Bounding an observable with 2-RDM conditions: one Be=N bond and one Be–N π bond of the molecule [NH2][Be][NH2]

The molecule BeH₄N₂ (SMILES [NH2][Be][NH2], with its heavy atoms numbered from the left). Bond lengths in Å: N1–Be, Be–N3 1.52. We keep 6 electrons in 6 atom-centred combinations of RHF/cc-pVDZ orbitals, and freeze the other 16. They are 1 = sp(Be→N3), 2 = sp(N3→Be), 3 = p(N1), 4 = p(Be), 5 = p′(Be), 6 = p(N3).

H = Σ h_pq E_pq + ½ Σ (pq|rs)(E_pq E_rs − δ_qr E_ps), where E_pq = a_p†a_q + b_p†b_q, and a and b annihilate up and down electrons. Our bounds are for this finite model, defined by these rounded integrals, with h_pq = h_qp, (pq|rs) = (qp|rs) = (rs|pq) and all others zero. All energies are in millihartree.
h11 = −1706, h22 = −2852, h33 = −1707, h44 = −1555, h55 = −1561, h66 = −2408, h12 = −407, h34 = −64, h56 = −78
(11|11) = 438, (11|22) = 445, (11|33) = 230, (11|44) = 355, (11|55) = 362, (11|66) = 365, (22|22) = 938, (22|33) = 191, (22|44) = 316, (22|55) = 319, (22|66) = 675, (33|33) = 674, (33|44) = 280, (33|55) = 272, (33|66) = 171, (44|44) = 370, (44|55) = 330, (44|66) = 272, (55|55) = 370, (55|66) = 280, (66|66) = 674
(12|12) = 17, (13|13) = 2, (14|14) = 49, (15|15) = 59, (16|16) = 10, (24|24) = 2, (25|25) = 2, (26|26) = 76, (34|34) = 6, (35|35) = 1, (45|45) = 19, (46|46) = 1, (56|56) = 6
(11|12) = 31, (11|34) = −11, (11|56) = 6, (22|12) = −4, (22|34) = −15, (22|56) = −9, (33|12) = 2, (33|34) = −11, (33|56) = −12, (44|12) = 14, (44|34) = −2, (44|56) = −4, (55|12) = 16, (55|34) = −4, (55|56) = −2, (66|12) = −7, (66|34) = −12, (66|56) = −11
(12|34) = −1, (12|56) = 5, (13|14) = −8, (14|23) = 1, (14|24) = −1, (15|16) = 16, (15|25) = 1, (15|26) = 21, (16|25) = 2, (16|26) = 9, (25|26) = −1, (34|56) = −1, (35|45) = −1, (45|46) = −1

We want two-sided bounds on A = s1, the probability that sp(Be→N3) is singly occupied, in the lowest singlet. Which conditions matter for it? The variational 2-RDM (two-electron reduced density matrix) lower bound, or bootstrap, is a semidefinite program. Its unknowns are the one- and two-body moments (expectation values), and it minimizes ⟨H⟩ under conditions that the true state meets. The moments that it finds, the minimizer, need not be those of any state. They can be taken real, and averaged over spin rotations and the changes of orbitals' signs that leave H unchanged. We start with the sum rules ⟨N⟩ = 6, ⟨E_pq N⟩ = 6⟨E_pq⟩ and ⟨S²⟩ = 0, and with ⟨O†O⟩ ≥ 0 for every O that removes two electrons (the P condition), adds two (Q) or moves one (G). To bound A, we minimize ⟨A⟩ or ⟨−A⟩ instead, with the ceiling ⟨H⟩ ≤ −8481.06, which is just above the energy of CI with a fixed number of electrons in each group of orbitals (2 in {1,2}, 2 in {3,4}, 2 in {5,6}). We build several such CI states with the help of the exact eigenvector, and pick one with a small error. At each step we try further conditions, going on to larger ones, up to a limit, if none gains much. We shortlist them by their results, and from that list keep the cheapest that narrows the range at least nine tenths as much as the best. Tables also give the gain in the energy bound.

For orbital 1, say, α1 = a1†a1, β1 = b1†b1, α1′ = 1 − α1, n1 = E11, m1 = 2 − n1, q1 = n1 − 1, S1 is its spin, and s1 projects on single occupation. A configuration lists the number of electrons in each orbital. We compare with a trial state, here the lowest singlet eigenvector, at −8481.595. Its main configurations, with their weights rounded down, are 022002 24.9%, 112002 24.6%, 022011 12.1%, 021102 8.6%, 111102 8.5%, 112011 7.2%. Numbers are computed in floating point unless they are called proved. Proved bounds are rounded outwards. Unproved energies and gains can be off by 1 in their last digit, as we round them so that they add up. Working uses the printed numbers, an expectation value given without working uses the unrounded moments, and a 0 may be a small number rounded.

The trial state has ⟨A⟩ = 0.4349. Adding λA to H, made Hermitian, would change its energy by λ⟨A⟩ − ½χλ² to second order, with χ = 0.381 per hartree. So actual states with a small extra energy g can shift ⟨A⟩ by about √(2χg). P, Q and G bound the energy by −8483.543, which is g = 2.483 below the ceiling, and that suggests a range of ±0.0435. Diagonalizing H + λA for all λ shows that actual singlet states within that g shift it by −0.0433 and +0.0436 at most.

Step 1. The range is 0.3931 to 0.4796, a width of 0.0865. We always look at the end that is further from the trial state's value. Here that is the upper end, the minimizer of ⟨−A⟩. We show a few of the moments, rounded, in units of 10⁻⁴. We mostly pick ones that differ a lot from the trial state's, or that A or a test below depends on.
moment | meaning | trial state | minimizer
q1 | excess electrons in sp(Be→N3) | −4603 | −4136
q2 | excess electrons in sp(N3→Be) | 4606 | 4136
s1 | sp(Be→N3) singly occupied | 4349 | 4796
s2 | sp(N3→Be) singly occupied | 4349 | 4792
S1·S2 | spin correlation of sp(Be→N3) and sp(N3→Be) | −3255 | −3588
E21 | an electron from sp(Be→N3) to sp(N3→Be) | 8738 | 8886
E41² | a pair from sp(Be→N3) to p(Be) | −25 | −74
Against the trial state, the minimizer changes the terms of H that move no electrons by +9.78. Among the others, it saves most on moving an electron from sp(Be→N3) to sp(N3→Be) (−12.00).

In the first two steps we search separately for broken equations ⟨[H, E_pq]⟩ = 0, and may reserve a numbered test for one of them, even if other kinds of test promise more. To find the other numbered tests, we scan thousands of simple inequalities at the minimizer, and pick a few that it breaks, favouring short ones with a large estimated gain.

(1) An eigenstate's energy doesn't change to first order when sp(Be→N3) is rotated into sp(N3→Be), so ⟨[H, E21]⟩ = 0. We write out the commutator's largest terms, with the moments as plain numbers, and add the others last.
⟨[H, E21]⟩ = ⟨−627 E21 + 459 E21n2 + 412.5 q2 − 412.5 q1 − 310 E21m6 − 41 E21m1 + 70 S1·S2 + …⟩ = −627(0.8886) + 459(0.6643) + 412.5(0.4136) − 412.5(−0.4136) − 310(0.2288) − 41(0.6644) + 70(−0.3588) + (−14.87) ≈ −49.17, which is impossible.

Erdahl's T2 condition is ⟨O†O + OO†⟩ ≥ 0 for any sum O of products of a creator followed by two annihilators. The three-body terms cancel.
(2) This tests the amplitude for moving two electrons from sp(Be→N3) and sp(N3→Be) to p′(Be) and p(N3) with the T2 operators u = b5†a1a2 and v = b5†a5a6, writing (u,v) for ⟨u†v + vu†⟩.
(u,u) = ⟨α1α2β5′ + α1′α2′β5⟩ = ⟨β5 + α1α2 − α1β5 − α2β5⟩ = 1398 + 3 − 291 − 1114 = −4, which is already impossible
(v,v) = ⟨α5β5′α6 + α5′β5α6′⟩ = ⟨α5 − α5β5 − α5α6′ + β5α6′⟩ = 1398 − 61 − 1391 + 66 = 12
(u,v) = ⟨a5†a6†a2a1⟩ = −4
For O = 2u + v, (O,O) = 4(−4) + 12 + 4(−4) = −20, which is impossible. The trial state gives 4.1.

(3) X = α1 + α2 − α6′ takes integer values, so X(X − 1) ≥ 0.
⟨½X(X − 1)⟩ = ⟨α6′ + α1α2 − α1α6′ − α2α6′⟩ = 1398 + 3 − 356 − 1051 = −6, which is impossible. The trial state gives 0.2.

T1 is like T2, but for products of three annihilators. T2′ extends T2 by letting each of its two squares add its own single annihilators, on any of the same orbitals, to O. Three sets in braces give the orbitals for each of O's three factors. We can ask that a few orbitals have a positive reduced density matrix, with only the electron numbers and spins that the other orbitals can complete. Its higher moments are new unknowns, shared with any other condition on those orbitals. The Brillouin conditions are ⟨[H, E_pq]⟩ = 0, which holds in any eigenstate. The stability condition is ⟨[O†, [H, O]]⟩ ≥ 0 for every combination O of the E_pq, which keeps N and S and so can't lower the energy.
A condition's cost is its number of Lagrange multipliers: one for an equation or inequality, and r(r + 1)/2 for each spin block with r rows, which makes 2034 for P, Q and G.
To search for good orbitals for a type of condition, we estimate the gains of many choices for the end that we look at, solve with up to three of the most promising, and list the best for that end. Other candidates may just take the orbitals of a numbered test. In all we solve with 17 conditions, and list 9.
condition | cost | energy gain | least ⟨A⟩ | greatest ⟨A⟩ | width
(3) alone | 1 | 0.136 | 0.3934 | 0.4785 | 0.0851
(1) alone | 1 | 0.000 | 0.4043 | 0.4681 | 0.0638
Brillouin conditions | 15 | 0.000 | 0.4051 | 0.4672 | 0.0621
T2 on {5}†{1,5}{2,6} | 46 | 0.030 | 0.3931 | 0.4790 | 0.0859
T1 on {3}{3,4}{1,2,5,6} | 88 | 0.529 | 0.3970 | 0.4749 | 0.0779
density matrix of {3,4,6} | 105 | 0.422 | 0.3972 | 0.4751 | 0.0779
T2 on {1,2}†{3,4}{5,6} | 172 | 0.547 | 0.3973 | 0.4741 | 0.0768
T2′ on {3,4}†{1,2}{5,6} | 442 | 0.535 | 0.3971 | 0.4740 | 0.0769
stability condition | 666 | 0.000 | 0.3931 | 0.4796 | 0.0865
The Brillouin conditions close 0% of the energy gap, but 28% of the range. We keep (1) alone.

Step 2. We look at the upper end, the minimizer of ⟨−A⟩. The unit is now 10⁻⁵.
moment | meaning | trial state | minimizer
s1 | sp(Be→N3) singly occupied | 43489 | 46814
q1n5 | excess electrons in sp(Be→N3) times electrons in p′(Be) | −17190 | −15576
S1·S2 | spin correlation of sp(Be→N3) and sp(N3→Be) | −32547 | −35022
S3·S4 | spin correlation of p(N1) and p(Be) | −19495 | −20210
E21² | a pair from sp(Be→N3) to sp(N3→Be) | 31816 | 28022

(4) X = α1 + α2 − β5 takes integer values, so X(X − 1) ≥ 0.
⟨½X(X − 1)⟩ = ⟨β5 + α1α2 − α1β5 − α2β5⟩ = 13679 + 26 − 2649 − 11101 = −45, which is impossible. The trial state gives 35.

(5) This tests the amplitude for moving two electrons from sp(Be→N3) and sp(N3→Be) to p(N1) and p(Be) with the T1 operators u = a3a4a5 and v = a1a2a5.
(u,u) = ⟨α3α4α5 + α3′α4′α5′⟩ = ⟨α3′ − α3′α4 − α3′α5 + α4α5⟩ = 13976 − 13953 − 2344 + 2268 = −53, which is already impossible
(v,v) = ⟨α1α2α5 + α1′α2′α5′⟩ = ⟨1 − α1 − α2 − α5 + α1α2 + α1α5 + α2α5⟩ = 100000 − 27626 − 72375 − 13679 + 26 + 3243 + 10444 = 33
(u,v) = ⟨a3†a4†a2a1⟩ = 23
For O = 2u − v, (O,O) = 4(−53) + 33 − 4(23) = −271, which is impossible. The trial state gives 2.8.

Braces limit O to some orbitals.
We solve with 27 conditions, and list 10. From a long list like this one we also drop some at random, but never the best of all for that end.
condition | cost | energy gain | least ⟨A⟩ | greatest ⟨A⟩ | width
(5) alone | 1 | 0.077 | 0.4044 | 0.4677 | 0.0633
(5) with any coefficients | 3 | 0.154 | 0.4046 | 0.4673 | 0.0627
Brillouin conditions | 15 | 0.000 | 0.4051 | 0.4672 | 0.0621
(4) for every choice of orbitals | 60 | 0.001 | 0.4044 | 0.4679 | 0.0635
density matrix of {1,2,6} | 105 | 0.408 | 0.4062 | 0.4648 | 0.0586
stability condition | 666 | 0.000 | 0.4043 | 0.4681 | 0.0638
density matrix of {3,4,5,6} | 860 | 1.058 | 0.4118 | 0.4605 | 0.0487
T1 on {1,2,3,4,5} | 875 | 0.628 | 0.4084 | 0.4636 | 0.0552
T2 on {1,2,3,4,5,6}†{3,4}{5,6} | 1476 | 0.659 | 0.4086 | 0.4633 | 0.0547
T1 on {4,5,6}{1,2,5,6}{1,3,4,6} | 1675 | 1.033 | 0.4115 | 0.4605 | 0.0490
The Brillouin conditions close 0% of the energy gap, and 3% of the range. We keep the density matrix of {3,4,5,6}.

Step 3. We look at the upper end, the minimizer of ⟨−A⟩. The unit is now 10⁻⁴.
moment | meaning | trial state | minimizer
m6 | holes in p(N3) | 2910 | 2761
s1 | sp(Be→N3) singly occupied | 4349 | 4605
s2 | sp(N3→Be) singly occupied | 4349 | 4604
S1·S2 | spin correlation of sp(Be→N3) and sp(N3→Be) | −3255 | −3446
E21² | a pair from sp(Be→N3) to sp(N3→Be) | 3182 | 2891

(6) This tests the amplitude for moving two electrons from sp(Be→N3) and sp(N3→Be) to p(Be) with the T1 operators u = a1a2b2, v = b2a5a6 and w = a2a4b4.
(u,u) = ⟨α1α2β2 + α1′α2′β2′⟩ = ⟨1 − α1 − α2 − β2 + α1α2 + α1β2 + α2β2⟩ = 0
(v,v) = ⟨β2α5α6 + β2′α5′α6′⟩ = ⟨α6′ + β2α5 − β2α6′ − α5α6′⟩ = 5
(w,w) = ⟨α2α4β4 + α2′α4′β4′⟩ = ⟨1 − α2 − α4 − β4 + α2α4 + α2β4 + α4β4⟩ = 2021
(u,v) = ⟨a5†a6†a2a1⟩ = −3
(u,w) = ⟨−a4†b4†b2a1⟩ = 64
(v,w) = 0
For O = 20u + 8v − w, (O,O) = 400(0) + 64(5) + 2021 + 320(−3) − 40(64) − 16(0) = −1179, which is impossible. The trial state gives 1646.

(7) This tests the amplitude for moving two electrons from sp(Be→N3) and sp(N3→Be) to p′(Be) and p(N3) with the T2 operators u = b6†a1a2 and v = b6†a5a6.
(u,u) = ⟨α1α2β6′ + α1′α2′β6⟩ = ⟨1 − α1 − α2 − β6′ + α1α2 + α1β6′ + α2β6′⟩ = 10000 − 2748 − 7253 − 1380 + 3 + 262 + 1116 = 0
(v,v) = ⟨α5α6β6′ + α5′α6′β6⟩ = ⟨α6′ − α5α6′ + α5β6′ − α6′β6′⟩ = 1380 − 1376 + 69 − 66 = 7
(u,v) = ⟨a5†a6†a2a1⟩ = −3
For O = 2u + v, (O,O) = 4(0) + 7 + 4(−3) = −5, which is impossible. The trial state gives 5.5.

Doublet or quartet limits O to that spin.
We solve with 20 conditions, and list 10.
condition | cost | energy gain | least ⟨A⟩ | greatest ⟨A⟩ | width
(7) alone | 1 | 0.001 | 0.4118 | 0.4603 | 0.0485
(6) with any coefficients | 6 | 0.093 | 0.4124 | 0.4594 | 0.0470
Brillouin conditions | 15 | 0.000 | 0.4125 | 0.4597 | 0.0472
T1 on {2}{1,4,5}{2,4,6} | 120 | 0.104 | 0.4126 | 0.4593 | 0.0467
T1 on {1,2,3,4} | 220 | 0.409 | 0.4152 | 0.4560 | 0.0408
quartet T2 on {1,2,3,4} | 300 | 0.337 | 0.4147 | 0.4568 | 0.0421
quartet T2 on {1,2,3,4}†{1,3,4,5}{2,3,4,5} | 820 | 0.340 | 0.4148 | 0.4567 | 0.0419
density matrix of {1,2,4,6} | 860 | 0.704 | 0.4183 | 0.4526 | 0.0343
T2′ on {1,2,3,4}†{1,2,3}{1,2,4} | 2380 | 0.481 | 0.4158 | 0.4553 | 0.0395
all of T1 | 2695 | 0.609 | 0.4182 | 0.4539 | 0.0357
We keep the density matrix of {1,2,4,6}.

For comparison, we add whole conditions to P, Q and G in place of ours.
condition | cost | energy gap | width | width with the Brillouin conditions too
all of T1 | 2695 | 0.683 | 0.0608 | 0.0430
all of T2′ | 30201 | 0.032 | 0.0416 | 0.0295

For the conditions that we kept, the Lagrange multipliers write A and −A as constants plus terms with nonnegative expectation values (sum-of-squares certificates, too long to print). Rounding them and the trial state, checking in exact arithmetic and rounding the result outwards proves 0.4183 ≤ ⟨A⟩ ≤ 0.4526.